Band bottom of a rectangular array of quantum dots with plane group pg

A particle in the infinite continuum has H = −∇²/(4π²) + V. The cell is spanned by perpendicular vectors of lengths 1 and 1.25. With centres in fractional coordinates, V = −12 in squares of side 0.18 (parallel to the axes) centred at (0.1, 0.6) and (0.9, 0.1); V = −25 in squares of side 0.36 (parallel to the axes) centred at (1/2, 0.4) and (1/2, 0.9); and V = 0 elsewhere. Bound its least energy E₀.

Bounds are rounded outwards (lower ones down, upper ones up), and each term in a sum's upper bound is rounded up. Percentage widths come from the printed numbers.

The squares fill f = 2×0.18²/1.25 ≈ 0.05184 and 2×0.36²/1.25 ≈ 0.20736 of the cell. So ⟨V⟩ ≈ −5.8061, its variance is σ² ≈ 103.3544, and −25 ≤ E₀ ≤ −5.80. Wave vectors are listed in the reciprocal basis, so exp(2πi G·r) is periodic for integers G = (h, j), and |G|² = h² + 0.64j². The ground state is periodic, and every wave but the constant has kinetic energy t = |G|² ≥ 0.64. Temple's bound fails, since 0.64 − 25 doesn't exceed ⟨V⟩. Capping all those t at 0.64 lowers H to 0.64 + V minus 0.64 times the projector on the constant. So E is a lower bound if 0.64 + V − E is positive, with harmonic mean at least 0.64. At E = −24.5 that mean is 1/(0.05184/13.14 + 0.20736/0.14 + 0.7408/25.14) ≈ 0.660.

The Fourier coefficients are V(G) = Σ V f F S, where F is the product of sin x/x at x = π × side × each Cartesian component of G, and S is the mean of exp(−2πi G·r) over the centres. Let w sum |V(G)|² over a set of equivalent G, so that by Parseval the w total σ². Among the first shells, it vanishes for (0, 1) and (0, 3). Off the constant, H ≥ t − 25, so by the Schur complement any E below −24.36 with Σ w/(t − 25 − E) ≤ ⟨V⟩ − E is a lower bound. Try E = −27.01, with F and w calculated from unrounded values:

G | count | t | F | S | w | w/(t + 2.01) ≤
(1, 0) | 2 | 1 | 0.948, 0.800 | 0.809, −1 | 26.946 | 8.953
(1, 1) | 4 | 1.64 | 0.916, 0.695 | 0.345 + 0.476i, 0 | 0.4483 | 0.123
(0, 2) | 2 | 2.56 | 0.869, 0.537 | 0.309 − 0.951i, 0.309 + 0.951i | 11.211 | 2.454
(1, 2) | 4 | 3.56 | 0.823, 0.430 | 0.25 − 0.769i, −0.309 − 0.951i | 26.497 | 4.758
(2, 0) | 2 | 4 | 0.800, 0.341 | 0.309, 1 | 7.3704 | 1.227
(2, 1) | 4 | 4.64 | 0.773, 0.296 | 0.559 + 0.769i, 0 | 0.8367 | 0.126

The remaining 30.045, or 29% of σ², has t ≥ 6.56 and adds at most 3.506. The total, 21.147, is under ⟨V⟩ − E ≥ 21.203, so E₀ ≥ −27.01, which is worse than −24.5, and even than min V.

Now keep all waves below t = Λ, and write [g] for a function's matrix in them. Schur's bound subtracts ([V²] − [V]²)/(Λ − 25 − E) from [V]. Capping the kinetic energy at Λ replaces [V] by [1/(Λ + V − E)]⁻¹ − Λ + E, since a positive g is at least [1/g]⁻¹. Either way, E is a lower bound if t plus that matrix has no eigenvalue below E.

waves | Λ | Ritz (upper) | Schur | capped | width/(⟨V⟩ − E₀) | time
1 | 0.640 | −5.80 | −28.85 | −24.50 | 114% | 3 ms
9 | 2.56 | −17.25 | −31.13 | −23.46 | 38% | 5 ms
23 | 6.56 | −20.37 | −27.64 | −22.77 | 15% | 8 ms
71 | 18.6 | −22.11 | −23.02 | −22.41 | 1.8% | 21 ms
199 | 51.6 | −22.193 | −22.307 | −22.275 | 0.50% | 0.1 s
603 | 153 | −22.218 | −22.238 | −22.236 | 0.11% | 2.1 s

So −22.236 ≤ E₀ ≤ −22.218. From 71 waves on, the width falls about as Λ^−1.3. The Ritz state has kinetic energy 2.3, and 1.1×10⁻⁵% and 98% of its weight in the two sets of squares, which fill 5.2% and 21%.

Second-order perturbation theory has Σw/t ≈ 26.9460 + 0.2734 + 4.3793 + 7.4430 + 1.8426 + 0.1803, plus at most 4.581. Its energy, in [−51.46, −46.87], is provably too low.

At other strengths:

V scaled by | ⟨V⟩ | capped, one wave | E₀ from 199 waves
−1 | 5.81 | 0.16 | [0.824, 0.847]
0.25 | −1.45 | −5.76 | [−4.231, −4.216]
1 | −5.81 | −24.50 | [−22.275, −22.193]
4 | −23.22 | −99.50 | [−96.90, −96.62]